LiHe⁴⁺ at a bond length of 1 in a trap: bounding the mean distance from the nucleus of charge 2 from both sides by a moment bootstrap

An electron moves around two fixed nuclei on the z axis: A, of charge 3, at z = −0.5, and B, of charge 2, at z = 0.5. Its distances are a from A, b from B and r from the origin. A harmonic trap of frequency 5 is centred on the origin. E is the ground-state energy. In atomic units, without the constant Coulomb energy between A and B,
  H = −∇²/2 + V, with V = −3/a − 2/b + 25r²/2.
Take it as known from a trial state that E ≤ −2.51618. The trial state's other means are not bounds, however. The task is to bound the mean distance from the nucleus of charge 2 in the exact state, without a basis set.

Use the prolate spheroidal coordinates λ = a + b and μ = a − b, and let p = λ² − μ², so that λ ≥ 1, −1 ≤ μ ≤ 1 and V = 25(−1 + λ² + μ²)/8 − 10λ/p + 2μ/p. The lowest state is unique and has no nodes, so it is a function of λ and μ. With Δ = ∇²,
  |∇λ|² = 4(λ² − 1)/p, |∇μ|² = 4(1 − μ²)/p, ∇λ·∇μ = 0, Δλ = 8λ/p, Δμ = −8μ/p.
The quantity to bound is the mean of O = λ/2 − μ/2. In the trial state, which comes from a large variational calculation, this mean is about 0.79 (computed).

Let ψ be the lowest state, ⟨X⟩ the mean of X with weight |ψ|², and g = ∇ ln ψ. For any function f, ⟨f(H − E)⟩ = 0, which after integrating by parts reads
  ⟨f|g|²/2 + f(V − E) − Δf/4⟩ = 0.
For any vector field Y, integrating by parts gives
  ⟨Y·g + div Y/2⟩ = 0,
where div(h∇v) = ∇h·∇v + hΔv. Here Y and ∇f must stay bounded near the charges, have no jumps, and grow at most like a power, so that no boundary term is left. The bootstrap keeps a few of these identities, forgets that they come from a wave function, and allows any probability distribution of the configuration and of g that satisfies them. The bound is the most extreme mean of any allowed distribution. An identity that this distribution already satisfies can't improve it alone. One that it violates may not either, if other distributions tie with it. To prove a bound, add the identities with multipliers, so that f and Y become sums. Completing the square in g gives
  ⟨f(V − E) − Δf/4 + div Y/2 − |Y|²/(2f)⟩ ≤ 0, provided that f ≥ 0.
As f ≥ 0, this stays true with E raised to −2.51618. Call the function in these brackets U. Then if O + U ≥ C everywhere, ⟨O⟩ ≥ C, and if O − U ≤ C everywhere, ⟨O⟩ ≤ C. “Proved” means that this was verified rigorously for all configurations by Bernstein subdivision. Proved bounds are rounded outwards. Limits are for ε → 0⁺, and a vanishing probability can still add to a mean that is large there. The distributions are rounded, so they meet even the kept identities only to within about 3% of their terms.

Each round scans a list of 26 simple identities for single additions, taking each f with its matching Y. It also looks for groups, by adding all the identities up to some degree and, if they gain, dropping the least useful in turn. It sets aside additions that gain too little, are numerically doubtful, or would bring more than 6 new identities or 14 in all. Of the rest it keeps the one with the largest estimate of ln(old gap/new gap)/(n + 1), even if another has a better bound. Here n is the number of identities added, and the gap is to the trial state's mean of O. Any other additions shown are picked afterwards, and only if their bounds are worse and don't nearly tie. The tests on the distributions also come afterwards, and play no part in the choice.

First the lower bound. Start with (1) and (2):
  (1) f = 1: ⟨|g|²⟩/2 + 25⟨−1 + λ² + μ²⟩/8 − 10⟨λ/p⟩ + 2⟨μ/p⟩ − E = 0.
  (2) Y = ∇λ: ⟨∇λ·g⟩ + 4⟨λ/p⟩ = 0.
With f = 0.01 and Y = 0.03∇λ, ⟨O⟩ ≥ 0.08 is proved.
The allowed distribution with the smallest ⟨O⟩ is about this one (computed), which no wave function has:
  probability 1 at λ = 1.18, μ = 1 (on the axis, 0.090 from B), with g = −3∇λ

Round 1. Some of the candidate identities, tested on this distribution with E = −2.51618:
  (3) Y = μ∇μ: ⟨μ∇μ·g⟩ + 2⟨1/p⟩ − 6⟨μ²/p⟩ = 0.
    Here the left side is 0 + 5.1 − 15.3 ≈ −10.2.
  (4) Y = λ∇λ: ⟨λ∇λ·g⟩ + 6⟨λ²/p⟩ − 2⟨1/p⟩ = 0.
    Here the left side is −14.2 + 21.3 − 5.1 ≈ 2.0.
  (5) Y = λ∇μ: ⟨λ∇μ·g⟩ − 4⟨λμ/p⟩ = 0.
    Here the left side is 0 − 12.0 ≈ −12.0.
  (6) Y = ∇μ: ⟨∇μ·g⟩ − 4⟨μ/p⟩ = 0.
    Here the left side is 0 − 10.2 ≈ −10.2.
  (7) f = μ: ⟨μ|g|²⟩/2 + 2⟨μ/p⟩ − 10⟨λμ/p⟩ + 2⟨μ²/p⟩ + 25⟨μ(−1 + λ² + μ²)⟩/8 − E⟨μ⟩ = 0.
    Here the left side is 18.0 + 5.1 − 30.1 + 5.1 + 4.4 + 2.5 ≈ 5.0.
  (8) Y = μ∇λ: ⟨μ∇λ·g⟩ + 4⟨λμ/p⟩ = 0.
    Here the left side is −12.0 + 12.0 ≈ 0.0.
Adding identities to those kept so far would give (computed):
  (3) and (4): ⟨O⟩ ≥ 0.49
  (5): ⟨O⟩ ≥ 0.13
  (6): ⟨O⟩ ≥ 0.12
  (7) and (8): ⟨O⟩ ≥ 0.17
  (3): ⟨O⟩ ≥ 0.39
  (4): ⟨O⟩ ≥ 0.11
Keep (3) and (4). With f = 0.21 and Y = (0.27 + 0.2λ)∇λ − 0.16μ∇μ, ⟨O⟩ ≥ 0.48 is proved.
The allowed distribution with the smallest ⟨O⟩ is about this one (computed), which no wave function has:
  probability 0.87 at λ = 1.207, μ = 0.19 (0.51 from B), with g = −2.44∇λ + 0.14∇μ
  probability 0.13 at λ = 1.77, μ = 1 (on the axis, 0.39 from B), with g = −2.97∇λ + 0.76∇μ
  probability 0.45ε at λ = 1, μ = ε − 1 (at A), with g = −2.24∇λ − 0.762∇μ

Round 2. Some of the candidate identities, tested on this distribution with E = −2.51618:
  (7) as above.
    Here the left side is 2.93 − 0.10 − 0.23 + 0.62 + 1.53 + 0.74 ≈ 5.49.
  (9) f = λ: ⟨λ|g|²⟩/2 − 2⟨λ/p⟩ − 10⟨λ²/p⟩ + 25⟨λ(−1 + λ² + μ²)⟩/8 + 2⟨λμ/p⟩ − E⟨λ⟩ = 0.
    Here the left side is 8.1 − 2.1 − 13.1 + 3.9 + 0.05 + 3.2 ≈ 0.05.
  (5) as above.
    Here the left side is 0.399 − 0.093 ≈ 0.306.
Adding identities to those kept so far would give (computed):
  (7): ⟨O⟩ ≥ 0.563
  (9): no gain (meaning under about 1% of what is left to gain)
  (5): no gain
Keep (7). With f = 0.2 + 0.017μ and Y = (0.25 + 0.2λ)∇λ − 0.11μ∇μ, ⟨O⟩ ≥ 0.55 is proved.
The allowed distribution with the smallest ⟨O⟩ is about this one (computed), which no wave function has:
  probability 0.907 at λ = 1.222, μ = 0.27 (0.48 from B), with g = −2.42∇λ + 0.15∇μ
  probability 0.093 at λ = 1.84, μ = −1 (on the axis, 0.42 from A), with g = −3.38∇λ − 0.6∇μ
  probability 0.46ε at λ = 1, μ = ε − 1 (at A), with g = −2.46∇λ − 0.6∇μ

Round 3. Some of the candidate identities, tested on this distribution with E = −2.51618:
  (6) as above.
    Here the left side is 0.355 + 0.386 ≈ 0.741.
  (10) Y = μ³∇μ: ⟨μ³∇μ·g⟩ + 6⟨μ²/p⟩ − 10⟨μ⁴/p⟩ = 0.
    Here the left side is 0.007 + 1.89 − 2.72 ≈ −0.82.
  (5) as above.
    Here the left side is 0.434 + 0.364 ≈ 0.798.
Adding identities to those kept so far would give (computed):
  (6): ⟨O⟩ ≥ 0.579
  (10): ⟨O⟩ ≥ 0.638
  (5): ⟨O⟩ ≥ 0.576
Keep (10). With f = 0.2764 + 0.02μ and Y = (0.33 + 0.27λ)∇λ + (−0.08μ − 0.11μ³)∇μ, ⟨O⟩ ≥ 0.634 is proved.
The allowed distribution with the smallest ⟨O⟩ is about this one (computed), which no wave function has:
  probability 0.74 at λ = 1.257, μ = 0.32 (0.47 from B), with g = −2.37∇λ + 0.1∇μ
  probability 0.14 at λ = 1.69, μ = −0.983 (0.35 from A), with g = −3.06∇λ − 0.71∇μ
  probability 0.12 at λ = 1, μ = −0.81 (between A and B, 0.095 from A), with g = −2.31∇λ − 0.47∇μ

Round 4. Some of the candidate identities, tested on this distribution with E = −2.51618:
  (5) as above.
    Here the left side is −0.012 + 0.817 ≈ 0.805.
  (6) as above.
    Here the left side is −0.053 + 0.781 ≈ 0.728.
  (8) as above.
    Here the left side is 0.773 − 0.817 ≈ −0.044.
Adding identities to those kept so far would give (computed):
  (5): ⟨O⟩ ≥ 0.680
  (6): ⟨O⟩ ≥ 0.707
  (8): ⟨O⟩ ≥ 0.641
Keep (6). With f = 0.948 + 0.02μ and Y = (1.04 + 0.95λ)∇λ + (0.4 − 0.16μ − 0.27μ³)∇μ, ⟨O⟩ ≥ 0.704 is proved.

Now the upper bound. Start with (1) and (2).
With f = 0.033 and Y = 0.1∇λ, ⟨O⟩ ≤ 1.61 is proved.
The allowed distribution with the largest ⟨O⟩ is about this one (computed), which no wave function has:
  probability 1 at λ = 2.2, μ = −1 (on the axis, 0.60 from A), with g = −3.03∇λ
  probability 4.8ε at λ = 1, μ = ε − 1 (at A), with g = −3.03∇λ

Round 1. Some of the candidate identities, tested on this distribution with E = −2.51618:
  (8) as above.
    Here the left side is 12.1 − 11.9 ≈ 0.2.
  (6) as above.
    Here the left side is 0 + 10.6 ≈ 10.6.
  (3) as above.
    Here the left side is 0 + 5.3 − 16.0 ≈ −10.7.
Adding identities to those kept so far would give (computed):
  (8): no gain
  (6): ⟨O⟩ ≤ 1.39
  (3): ⟨O⟩ ≤ 1.10
Keep (3). With f = 0.05 and Y = 0.09∇λ − 0.09μ∇μ, ⟨O⟩ ≤ 1.11 is proved.
The allowed distribution with the largest ⟨O⟩ is about this one (computed), which no wave function has:
  probability 0.88 at λ = 1.45, μ = −0.8 (0.33 from A), with g = −1.8∇λ − 1.44∇μ
  probability 0.12 at λ = 1, μ = −0.74 (between A and B, 0.13 from A), with g = −1.8∇λ − 1.33∇μ

Round 2. Some of the candidate identities, tested on this distribution with E = −2.51618:
  (7) as above.
    Here the left side is −4.47 − 1.36 + 8.94 + 1.06 − 3.99 − 1.99 ≈ −1.81.
  (8) as above.
    Here the left side is 3.82 − 3.58 ≈ 0.24.
  (4) as above.
    Here the left side is −6.93 + 9.18 − 1.73 ≈ 0.52.
  (5) as above.
    Here the left side is −2.45 + 3.58 ≈ 1.13.
  (6) as above.
    Here the left side is −1.89 + 2.71 ≈ 0.82.
Adding identities to those kept so far would give (computed):
  (7) and (8): ⟨O⟩ ≤ 1.07
  (4) and (5): ⟨O⟩ ≤ 0.98
  (4): ⟨O⟩ ≤ 1.08
  (6): ⟨O⟩ ≤ 1.07
  (5): ⟨O⟩ ≤ 1.06
  (8): no gain
Keep (4) and (5). With f = 0.198 and Y = (0.23 + 0.16λ)∇λ + (0.1λ − 0.106μ)∇μ, ⟨O⟩ ≤ 0.982 is proved.
The allowed distribution with the largest ⟨O⟩ is about this one (computed), which no wave function has:
  probability 0.82 at λ = 1.463, μ = −0.57 (0.45 from A), with g = −2.34∇λ − 1.04∇μ
  probability 0.18 at λ = 1, μ = −0.63 (between A and B, 0.19 from A), with g = −1.97∇λ − 0.842∇μ
  probability 0.3ε at λ = 1, μ = ε − 1 (at A), with g = −1.97∇λ − 1.04∇μ
  probability 0.21ε at λ = 1 + ε, μ = 1 (at B), with g = −1.97∇λ + 0.03∇μ

Round 3. Some of the candidate identities, tested on this distribution with E = −2.51618:
  (7) as above.
    Here the left side is −3.75 − 0.98 + 6.10 + 1.04 − 2.28 − 1.46 ≈ −1.33.
  (11) Y = λμ∇λ: ⟨λμ∇λ·g⟩ + 6⟨λ²μ/p⟩ − 2⟨μ/p⟩ = 0.
    Here the left side is 4.02 − 4.70 + 0.98 ≈ 0.30.
  (9) as above.
    Here the left side is 9.5 − 2.4 − 15.2 + 5.7 − 1.2 + 3.5 ≈ −0.1.
  (12) Y = λμ∇μ: ⟨λμ∇μ·g⟩ + 2⟨λ/p⟩ − 6⟨λμ²/p⟩ = 0.
    Here the left side is 1.44 + 2.43 − 3.53 ≈ 0.34.
  (6) as above.
    Here the left side is −1.87 + 1.96 ≈ 0.09.
Adding identities to those kept so far would give (computed):
  (9): no gain
  (7), (11) and (12): ⟨O⟩ ≤ 0.895
  (6): ⟨O⟩ ≤ 0.976
Keep (7), (11) and (12). Leaving one of them out would give, for example (computed):
  (7) and (11) alone: ⟨O⟩ ≤ 0.932
  (7) and (12) alone: ⟨O⟩ ≤ 0.925
With f = 0.1136 − 0.07μ and Y = (0.175 + 0.06λ − 0.1λμ)∇λ + (0.09λ − 0.202μ + 0.11λμ)∇μ, ⟨O⟩ ≤ 0.898 is proved.

Round 4. Some of the candidate identities:
  (13) Y = μ²∇μ: ⟨μ²∇μ·g⟩ + 4⟨μ/p⟩ − 8⟨μ³/p⟩ = 0.
  (14) f = μ³: ⟨μ³|g|²⟩/2 − 6⟨μ(1 − μ²)/p⟩ + 6⟨μ³/p⟩ − 10⟨λμ³/p⟩ + 2⟨μ⁴/p⟩ + 25⟨μ³(−1 + λ² + μ²)⟩/8 − E⟨μ³⟩ = 0.
  (15) Y = μ³∇λ: ⟨μ³∇λ·g⟩ + 4⟨λμ³/p⟩ = 0.
Adding identities to those kept so far would give (computed):
  (9): no gain
  (8), (13), (14) and (15): ⟨O⟩ ≤ 0.840
  (8): ⟨O⟩ ≤ 0.886
  (6): ⟨O⟩ ≤ 0.891
Keep (8), (13), (14) and (15). Leaving one of them out would give, for example (computed):
  (8), (13) and (14) alone: ⟨O⟩ ≤ 0.882
  (8), (13) and (15) alone: ⟨O⟩ ≤ 0.884
With f = 0.2006 − 0.2365μ + 0.106μ³ and Y = (0.246 + 0.153λ − 0.32μ − 0.17λμ + 0.26μ³)∇λ + (0.095λ − 0.312μ + 0.14λμ + 0.14μ²)∇μ, ⟨O⟩ ≤ 0.842 is proved.

Together, 0.704 ≤ ⟨O⟩ ≤ 0.842.